A particle in a wavy disc with the harmonics 4 and 6

A hard wall follows (1.5ρ cos t, ρ sin t), with ρ = 1 + 0.05 cos 4t − 0.05 cos 6t. Bound the lowest eigenvalue λ of the continuum −∇² inside.

Bounds, including those on the sums u and v, are rounded outwards (lower ones down, upper ones up). Percentages come from the printed bounds.

The area is 1.50375π, so Faber–Krahn gives λ ≥ 3.845. In polar coordinates, these two sums solve −∇²ψ = k²ψ exactly, for k = 2.02 and 2.09:

u = J₀(2.02r) + 0.42 J₂(2.02r) cos 2θ + 1.7 J₄(2.02r) cos 4θ − 13 J₆(2.02r) cos 6θ
v = J₀(2.09r) + 0.42 J₂(2.09r) cos 2θ + 1.6 J₄(2.09r) cos 4θ − 10 J₆(2.09r) cos 6θ

Along the part of the wall that symmetry doesn't repeat, with each term rounded to four decimals and left out if that gives zero:

t | r, θ | u on the wall | v on the wall
0° | 1.500, 0.0° | −0.2701 + 0.2043 + 0.2313 − 0.1562 = 0.0093 | −0.3024 + 0.2039 + 0.2408 − 0.1439 = −0.0016
7.5° | 1.505, 5.0° | −0.2732 + 0.2012 + 0.2193 − 0.1374 = 0.0099 | −0.3052 + 0.2007 + 0.2283 − 0.1266 = −0.0028
15° | 1.509, 10.1° | −0.2757 + 0.1917 + 0.1789 − 0.0786 = 0.0163 | −0.3075 + 0.1912 + 0.1862 − 0.0724 = −0.0025
22.5° | 1.489, 15.4° | −0.2623 + 0.1753 + 0.1070 + 0.0069 = 0.0269 | −0.2954 + 0.1752 + 0.1114 + 0.0063 = −0.0025
30° | 1.427, 21.1° | −0.2175 + 0.1503 + 0.0200 + 0.0707 = 0.0235 | −0.2538 + 0.1514 + 0.0209 + 0.0653 = −0.0162
37.5° | 1.326, 27.1° | −0.1330 + 0.1149 − 0.0496 + 0.0766 = 0.0089 | −0.1732 + 0.1169 − 0.0521 + 0.0710 = −0.0374
45° | 1.211, 33.7° | −0.0213 + 0.0708 − 0.0821 + 0.0451 = 0.0125 | −0.0637 + 0.0727 − 0.0866 + 0.0419 = −0.0357
52.5° | 1.114, 41.0° | 0.0820 + 0.0238 − 0.0843 + 0.0125 = 0.0340 | 0.0398 + 0.0246 − 0.0893 + 0.0116 = −0.0133
60° | 1.060, 49.1° | 0.1436 − 0.0230 − 0.0706 − 0.0096 = 0.0404 | 0.1021 − 0.0239 − 0.0749 − 0.0089 = −0.0056
67.5° | 1.049, 58.1° | 0.1556 − 0.0705 − 0.0432 − 0.0213 = 0.0206 | 0.1143 − 0.0732 − 0.0458 − 0.0199 = −0.0246
75° | 1.067, 68.1° | 0.1353 − 0.1171 + 0.0032 − 0.0158 = 0.0056 | 0.0937 − 0.1215 + 0.0034 − 0.0147 = −0.0391
82.5° | 1.090, 78.8° | 0.1093 − 0.1536 + 0.0578 + 0.0105 = 0.0240 | 0.0673 − 0.1593 + 0.0612 + 0.0098 = −0.0210
90° | 1.100, 90.0° | 0.0982 − 0.1677 + 0.0839 + 0.0284 = 0.0428 | 0.0561 − 0.1738 + 0.0888 + 0.0265 = −0.0024

A fine grid with a bound on the second derivative proves u ≥ 0.0054 and v ≤ −0.0014 on the whole wall. As v(0) = 1, a nodal domain of v lies inside, so λ ≤ 2.09² = 4.3681. If u were negative somewhere inside, that nodal domain would have the level 2.02², and so by Faber–Krahn an area of at least 1.417π. For r ≤ 0.3, |Jₘ(x)| ≤ (x/2)ᵐ/m! gives u ≥ J₀(0.606) − 0.020 > 0. The remaining area 1.41375π is too small. So u is positive, and by Barta λ ≥ 2.02² = 4.0804. Linear programs for the coefficients, which must leave a margin for the gaps in the grid, give:

highest order | lower | upper | gap/upper | time
0 | 2.53 | 5.27 | 52% | 0.1 s
2 | 3.59 | 4.96 | 28% | 0.3 s
4 | 3.86 | 4.60 | 16% | 0.5 s
8 | 4.12 | 4.35 | 5.3% | 0.6 s
14 | 4.200 | 4.264 | 1.5% | 0.9 s
22 | 4.223 | 4.241 | 0.42% | 1.2 s
34 | 4.224 | 4.240 | 0.38% | 1.7 s

The best lower bound, 4.224, beats Faber–Krahn by 9.9%.